Free energy of the spin-½ transverse-field Ising antiferromagnet on the edge-decorated honeycomb lattice with two types of bond at T = 4

The infinite edge-decorated honeycomb lattice has sites A to E in each cell (x,y). With a bare letter meaning cell 0, the bonds of type 1 are the translates of A–B, A–C and A–E(0,−1); those of type 2 are the translates of B–D(−1,0), C–D and D–E. Each site has Pauli matrices X, Y, Z, and H is the sum of XᵢXⱼ over bonds of type 1, 2 XᵢXⱼ over bonds of type 2 and −Zᵢ over sites. Bound f = −T ln tr e^(−H/T) per site.

Bounds are rounded outwards (lower ones down, upper ones up). Gaps and their scale Δ come from the printed numbers, and Δ is rounded up.

Cover the lattice with copies of a tile of N sites. The product of their Gibbs states gives Nf ≤ −T ln tr e^(−H_tile/T) + ⟨cut bonds⟩ (Gibbs–Bogoliubov). For a lower bound, put bonds related by H's symmetries in one class, and divide each coupling in the tile by the share of its class that the tiles keep. H is then the mean of that tiling's symmetric images, and as f is concave in H, Nf is at least the scaled tile's free energy.

The tile 1 = A, 2 = C, 3 = D, 4 = E, 5 = B(1,0) has the trace e^(2.06) + e^(2.03) + e^(1.42) + e^(1.38) + e^(1.04) + … ≈ 54.45, and the cut bonds average zero, so f ≤ −3.1978. Scaling 1–2 by 3 makes the trace e^(2.47) + e^(2.45) + e^(1.59) + e^(1.58) + e^(1.41) + … ≈ 67.828, so f ≥ −3.3736.

These are the bounds from the tiles found to keep the most squared coupling, with times that leave out that search.
N | bonds kept | f ≥ | f ≤ | time
5 | 4 of 6 | −3.3736 | −3.1978 | 0.02 s
10 | 9 of 12 | −3.3131 | −3.2097 | 0.6 s

Now order the sites by y, then x, then letter. Give each a shield, a few earlier sites, and let h be its bonds to earlier sites plus its field. By strong subadditivity, f is at least the mean over sites of ⟨h⟩ − T[S(site and shield) − S(shield)]. Each term alone is at least −T ln λmax(R), where R is e^(−h/T) traced over the site.
A has the earlier neighbour E(0,−1), and R = 2.126. Its shield then grows by D(−1,0), E(1,−1), E(−1,0).
B has the earlier neighbours A, D(−1,0), and R has eigenvalues 2.126 (×2), 2.658 (×2).
C has the earlier neighbour A, and R = 2.126. Its shield then grows by E(1,−1), E(−1,0), E(2,−1).
D has the earlier neighbour C, and R = 2.321. Its shield then grows by E(1,−1), E(−1,0), E(2,−1).
E has the earlier neighbour D, and R = 2.321. Its shield then grows by E(−1,0), E(2,−1), E(1,−1).
So −(4/5) ln(2.126 × 2.658 × 2.126 × 2.321 × 2.321) gives f ≥ −3.34. The Markov entropy decomposition instead minimizes that mean over density matrices that agree wherever their images under H's symmetries overlap, with shields grown to k sites. Its gap to the best tiling's f ≤ −3.2097 is given relative to Δ = 0.474, the most that the best lower bound lets f lie below −T ln 2.
k | unknown averages | f ≥ | gap/Δ | time
1 | 19 | −3.2801 | 15% | 0.1 s
2 | 62 | −3.2477 | 8.0% | 0.2 s
3 | 235 | −3.2459 | 7.6% | 0.4 s
4 | 845 | −3.2459 | 7.6% | 2 s

These are some uncertified averages in the density matrices that attain those bounds, with a dash where none of them holds the sites.
average | k = 1 | k = 2 | k = 4
⟨XX⟩ on A, B | −0.345 | −0.246 | −0.236
⟨XX⟩ on B, D(−1,0) | −0.448 | −0.451 | −0.448
⟨Z⟩ on A | 0.225 | 0.228 | 0.231
⟨Z⟩ on B | 0.221 | 0.223 | 0.223
⟨Z⟩ on D | 0.195 | 0.198 | 0.199
⟨XX⟩ on A, D(−1,0) | 0.753 | 0.131 | 0.108
⟨XX⟩ on E(0,−1), D(−1,0) | – | −0.126 | −0.026
⟨XX⟩ on C, E(1,−1) | – | 0.232 | 0.012
⟨XX⟩ on A, E(1,−1) | – | −0.914 | −0.004

For comparison, the high-temperature series −T ln 2 − 2T⁻¹ + (29/15)T⁻³ is no bound. It is set beside the bounds on f here.
T | k = 3 ≥ | tiles ≤ | series
16 | −11.216 | −11.205 | −11.215
8 | −5.792 | −5.772 | −5.791
4 | −3.246 | −3.209 | −3.242
2 | −2.225 | −2.153 | −2.145
1 | −1.973 | −1.829 | −0.760